Blume–Emery–Griffiths model on the Shastry–Sutherland lattice, with J₁, J₂, K₁ and D

The infinite Shastry–Sutherland lattice has sites (1,−2), (−2,−1), (2,1), (−1,2), repeated with periods (6,0) and (0,6), with metric R² = x² + y². Each site has a spin S = 0 or ±1, and H = Σ J SᵢSⱼ + Σ K Sᵢ²Sⱼ² + Σ D Sᵢ², counting each pair once, with couplings labelled by symmetry class.

class | R² | example | pairs per site
1 | 8 | (4,−1) to (2,1) | 1/2
2 | 10 | (2,1) to (−1,2) | 2

Bound the ground-state energy per site, E₀, for (J₁, J₂, K₁, D) = (2, −1, 1, 1), (5, 1, 3, 1), (4, 1, 1, 2), (5, 3, −3, 1), (3, −1, −3, 1) and (−3, −2, 2, 2).

With spatial averages Q = ⟨S²⟩, C = ⟨SᵢSⱼ⟩ and X = ⟨Sᵢ²Sⱼ²⟩, the energy per site is E = (1/2)J₁C₁ + 2J₂C₂ + (1/2)K₁X₁ + DQ. An inequality that holds in every state of a small cluster can be averaged over all the cluster's symmetry images. That makes it a linear constraint on these moments in any configuration, periodic or not. Below, a, b, c, … are the values on a cluster's sites, in order, and brackets give the classes of their pairs. Each step adds a constraint that the last optimum violates, and minimizes E again. The steps were picked from a wider search, with the final certificate known.

For (2, −1, 1, 1), E = Q + C₁ − 2C₂ + (1/2)X₁. Term by term, E ≥ −3 at the moments (Q, C₁, C₂, X₁) = (0, −1, 1, 0).
On the pair a (2,1), b (−1,2) [in class 2], the integer N = a−b has ⟨N⟩ = 0 and ⟨N²⟩ = 2Q − 2C₂, so N(N−1) ≥ 0 gives L₁ = Q − C₂ ≥ 0. It was −1 at the last optimum; now linear programming gives E ≥ −2 at (1, −1, 1, 0).
On (4,−1), (2,1) [in class 1], ab + a²b² ≥ 0 in all 3² states, so L₂ = C₁ + X₁ ≥ 0. It was −1; now E ≥ −3/2 at (1, −1, 1, 1).
On the triangle a (2,1), b (−1,2), c (1,4) [bc in class 1; ab, ac in 2], (b+c−2a)(b+c−2a−1) ≥ 0 gives L₃ = 3Q + C₁ − 4C₂ ≥ 0. It was −2; now E ≥ −1/2 at (1, −1, 1/2, 1).
On the sites of L₃, b² + c² − ab − ac + bc − b²c² ≥ 0 in all 3³ states, so L₄ = 2Q + C₁ − 2C₂ − X₁ ≥ 0. It was −1, but (1, −1/3, 2/3, 1/3) still reaches −1/2.
On the sites of L₂, −a² − b² + a²b² ≥ −1 in all 3² states, so L₅ = 1 − 2Q + X₁ ≥ 0. It was −2/3; now E ≥ −3/10 at (3/5, −1/5, 2/5, 1/5).
On the sites of L₃, 2a² − 2ab − 2ac + bc + b²c² ≥ 0 in all 3³ states, so L₆ = 2Q + C₁ − 4C₂ + X₁ ≥ 0. It was −2/5; now E ≥ −1/6 at (2/3, −1/3, 1/3, 1/3).
The certificate is E + 1/6 = (1/3)L₂ + (1/3)L₄ + (1/6)L₅ + (1/3)L₆, in which no term is negative. From above, a search of periodic cells suggests S = −1 where y ≡ 1, 2, 5, 16 mod 18; S = +1 for 7, 10, 11, 14; otherwise S = 0 (12-site cell). Per cell SᵢSⱼ sums to −2 over 6 and 8 over 24 pairs, which matches the optimum, so E₀ = −1/6.
Relative to the ordering energy (a uniformly random configuration’s energy minus this one’s), 8/9 + 1/6 = 19/18, the gap went 268%, 174%, 126%, 32%, 32%, 13%, 0, and dropping one constraint reopens it to 32% (L₂), 32% (L₄), 7.9% (L₅) or 13% (L₆). For general couplings the multipliers are (2J₁ + 4J₂ + K₁ + D)/6 on L₂, (J₁ − J₂ − K₁ − D)/3 on L₄, (J₁ − 4J₂ − K₁ − 4D)/6 on L₅ and (K₁ + D − J₁ − 2J₂)/6 on L₆. Varying D alone, the proof holds for −1 ≤ D ≤ 5/4. Below −1 the structure is beaten by S = −1 where y ≡ 1 mod 3; otherwise S = +1 (4-site cell), with moments (1, −1, 0, 1). Above 5/4 it is beaten by S = 0 everywhere, with moments (0, 0, 0, 0).

For (5, 1, 3, 1), E = Q + (5/2)C₁ + 2C₂ + (3/2)X₁. With L₁ to L₆, E ≥ −3 at (0, −1, −1, 1).
On the sites of L₂, a² + b² − 2a²b² ≥ 0 in all 3² states, so L₇ = Q − X₁ ≥ 0. It was −1; now E ≥ −2 at (0, 0, −1, 0).
On the sites of L₃, b² + c² + ab + ac + bc − b²c² ≥ 0 in all 3³ states, so L₈ = 2Q + C₁ + 2C₂ − X₁ ≥ 0. It was −2; now E ≥ −1/2 at (1/2, 0, −1/2, 0).
On the sites of L₃, 2a² + 2ab + 2ac + bc + b²c² ≥ 0 in all 3³ states, so L₉ = 2Q + C₁ + 4C₂ + X₁ ≥ 0. It was −1; now E ≥ −1/3 at (2/3, −1/3, −1/3, 1/3).
The certificate is E + 1/3 = (5/3)L₂ + (1/3)L₅ + (2/3)L₈ + (1/6)L₉. Take S = −1 where y ≡ 1, 5 mod 9; S = +1 for 4, 8; otherwise S = 0 (12-site cell). Per cell SᵢSⱼ sums to −2 over 6 and −8 over 24 pairs, which matches the optimum, so E₀ = −1/3.
Relative to the ordering energy, 4/3 + 1/3 = 5/3, the gap went 160%, 100%, 10%, 0, and dropping one constraint reopens it to 100% (L₂), 10% (L₅), 40% (L₈) or 10% (L₉). As C₂ = −1/3 − (1/3)L₂ + (1/3)L₅ + (1/6)L₈ + (1/6)L₉, any configuration within ε of E₀ has −1/3 − (1/5)ε ≤ C₂ ≤ −1/3 + ε.

For (4, 1, 1, 2), E = 2Q + 2C₁ + 2C₂ + (1/2)X₁. With L₁ to L₉, E ≥ 0 at (0, 0, 0, 0).
The certificate is E = (5/4)L₂ + (1/2)L₇ + (1/2)L₈ + (1/4)L₉. Take S = 0 everywhere. Per cell SᵢSⱼ sums to 0 over 2 and 0 over 8 pairs, which matches the optimum, so E₀ = 0.
Relative to the ordering energy, 14/9, dropping one constraint reopens the gap to 64% (L₂) or 32% (L₈). Dropping just L₇ or L₉ costs nothing. For general couplings the multipliers are (J₁ − 4J₂ + K₁ + 2D)/4 on L₂, (K₁ + 4D − J₁ − 4J₂)/2 on L₇, (J₁ + 2J₂ − K₁ − 2D)/2 on L₈ and (K₁ + 2D − J₁)/4 on L₉. Varying K₁ alone, the proof holds for 0 ≤ K₁ ≤ 2. Below 0 the structure is beaten by S = −1 where y ≡ 1 mod 3; otherwise S = +1 (4-site cell), with moments (1, −1, 0, 1).

For (5, 3, −3, 1), E = Q + (5/2)C₁ + 6C₂ − (3/2)X₁. With L₁ to L₉, E ≥ −4 at (1, 1, −1, 1).
The certificate is E + 4 = L₅ + (5/2)L₈ + 2(1 − Q) + (1 + C₂). Take S = −1 where x ≡ 0 mod 2; otherwise S = +1 (4-site cell). Per cell SᵢSⱼ sums to 2 over 2 and −8 over 8 pairs, which matches the optimum, so E₀ = −4.
Relative to the ordering energy, 4, dropping one constraint reopens the gap to 50% (L₈). Dropping just L₅ costs nothing. As C₁ = 1 + L₅ + L₈ − 2(1 + C₂), and C₁ ≤ 1 always, any configuration within ε of E₀ has 1 − 2ε ≤ C₁ ≤ 1.

For (3, −1, −3, 1), E = Q + (3/2)C₁ − 2C₂ − (3/2)X₁. With L₁ to L₉, E ≥ −2 at (1, −1, 0, 1).
The certificate is E + 2 = L₄ + (1 − Q) + (1/2)(1 + C₁) + (1/2)(1 − X₁). Take S = −1 where y ≡ 1 mod 3; otherwise S = +1 (4-site cell). Per cell SᵢSⱼ sums to −2 over 2 and 0 over 8 pairs, which matches the optimum, so E₀ = −2.
Relative to the ordering energy, 2, dropping one constraint reopens the gap to 50% (L₄). For general couplings the multipliers are −J₂ on L₄, −2J₂ − D on (1 − Q), (J₁ + 2J₂)/2 on (1 + C₁) and (2J₂ − K₁)/2 on (1 − X₁). Varying D alone, the proof holds for D ≤ 2.

For (−3, −2, 2, 2), E = 2Q − (3/2)C₁ − 4C₂ + X₁. With L₁ to L₉, E ≥ −5/2 at (1/2, 1, 1/2, 0).
The certificate is E + 5/2 = 4L₁ + L₅ + (3/2)(1 − C₁). Take S = +1 everywhere. Per cell SᵢSⱼ sums to 2 over 2 and 8 over 8 pairs, and the moments are (1, 1, 1, 1), so E₀ = −5/2.

The searches whose results were kept took 0.2 s.